The transverse-field Ising model on an 11-site fragment of the face-centred cubic lattice, at Γ = 1

With Pauli matrices on 11 sites, H = C − Γ Σ Xᵢ and C = Σ J ZᵢZⱼ over 18 bonds:
J = 1 on 1–2, 1–5, 2–5, 2–6, 3–4, 3–6, 3–7, 4–7, 5–6, 5–8, 5–9, 6–7, 6–9, 6–10, 7–10, 7–11, 8–9, 10–11
Bound the lowest energy E₀.

Bounds are rounded outwards (lower ones down, upper ones up), and the values g(b) are rounded down before they are summed. Errors come from the printed bounds.

C is least, −10, in 2 configurations, such as {2,3,5,7,9,10} down, which frustrates 2–5, 3–7, 5–9, 7–10. So −10 − 11×1 = −21 ≤ E₀ ≤ −11, the energy with every X = 1. Give each site half of its bonds' energy, of size at most ½Σ|J|. Xᵢ anticommutes with that, so E₀ ≥ −4×√(1² + 1²) − 4×√(1² + 1.5²) − 2×√(1² + 2.5²) − √(1² + 3²) ≥ −21.416. That ignores frustration. Sharing out only 0.35C, and bounding the rest by C's minimum, E₀ ≥ −0.65×10 − 4×√(1² + 0.35²) − 4×√(1² + 0.525²) − 2×√(1² + 0.875²) − √(1² + 1.05²) ≥ −19.364.

No off-diagonal element is positive, so E₀ ≥ min Hψ/ψ over configurations, for any ψ > 0 (Barta). Take ψ = r^(C/2) with r = 0.727. If flipping site i raises C by 2bᵢ, then Hψ/ψ = Σ g(bᵢ) with g(b) = −b/2 − 0.727ᵇ, which is at least −3.148 at b = 6, −2.704 at 5, −2.28 at 4, −1.885 at 3, −1.529 at 2, −1.227 at 1, −1 at 0, −0.876 at −1, −0.893 at −2, −1.103 at −3, −1.58 at −4, −2.425 at −5, −3.774 at −6. The worst configuration at each value of C:
C | configurations | down spins of the worst | Hψ/ψ
−10 | 2 | {2,3,5,7,9,10} | g(6) + 4g(2) + 6g(1) ≥ −16.626
−8 | 32 | {2,3,5,9,10} | g(4) + 2g(3) + 2g(2) + 3g(1) + 2g(0) + g(−1) ≥ −15.665
−6 | 168 | {1,4,6,8} | g(6) + 3g(2) + 4g(1) + 2g(−1) + g(−2) ≥ −15.288
−4 | 340 | {1,4,5,6,8} | g(4) + 2g(3) + g(2) + g(1) + 2g(0) + 3g(−1) + g(−2) ≥ −14.327
−2 | 380 | {1,6,8} | g(6) + 2g(2) + 3g(1) + 2g(−1) + 2g(−2) + g(−3) ≥ −14.528
0 | 368 | {1,7,8} | g(5) + 2g(2) + 2g(0) + 5g(−1) + g(−4) ≥ −13.722
2 | 314 | {2,3,5,6,7,9,10} | 4g(2) + 6g(−1) + g(−6) ≥ −15.146
4 | 184 | {2,5,9} | 2g(2) + 3g(1) + g(0) + 2g(−2) + 2g(−3) + g(−5) ≥ −14.156
6 | 122 | {1,4,8} | 3g(2) + 4g(−1) + g(−2) + 2g(−3) + g(−6) ≥ −14.964
8 | 80 | {5} | g(5) + 2g(0) + 2g(−1) + 2g(−2) + 2g(−3) + g(−4) + g(−5) ≥ −14.453
10 | 28 | {1,8} | 2g(2) + 3g(−1) + 2g(−2) + 2g(−3) + g(−5) + g(−6) ≥ −15.877
12 | 20 | {2} | g(3) + g(0) + 3g(−2) + 4g(−3) + g(−4) + g(−5) ≥ −13.981
14 | 8 | {1} | g(2) + g(−1) + 3g(−2) + 4g(−3) + g(−5) + g(−6) ≥ −15.695
18 | 2 | {} | 4g(−2) + 4g(−3) + 2g(−5) + g(−6) ≥ −16.608
So Barta's bound is E₀ ≥ −16.626.

The eigenvector certifies −14.17128 ≤ E₀ ≤ −14.17127. It has mean X ≈ 0.74, and weight ≈ 0.12 on the 2 minima of C. Optimized Barta and Rayleigh bounds, with sizes counted after symmetry, and errors from that upper end relative to the 3.17127 that it gains below −11:
  log ψ ∝ C (1 parameter): −16.623 (77%) and −13.892 (8.8%)
  a weight per bond (5 parameters): −15.384 (38%) and −13.988 (5.8%)
  + ZᵢZⱼ at distance 2 (12 parameters): −14.590 (13%) and −14.136 (1.1%)
  + all ZᵢZⱼ (15 parameters): −14.494 (10%) and −14.152 (0.61%)
  + any function of each bᵢ (23 parameters, 0.1 s): −14.340 (5.3%) and −14.1641 (0.23%)
Minimizing ⟨H⟩ subject only to ⟨O†O⟩ ≥ 0 needs no enumeration. It gives −14.633 (15%; 49 moments) with O spanned by 1 and single Paulis, −14.633 (15%; 101 moments) with bond ZZ too and −14.209 (1.2%; 583 moments, 0.7 s) with all bond strings.

The two simple lower bounds at other fields, each retuned, with wC shared out among the sites and the rest bounded by C's minimum:
Γ | w | anticommutation ≥ | r | Barta ≥ | E₀ ≤
0.25 | 0.1 | −12.35 | 0.55 | −11.14 | −10.25
3 | 1 | −38.12 | 0.8662 | −35.87 | −34.25
10 | 1 | −111.71 | 0.9531 | −111.02 | −110.42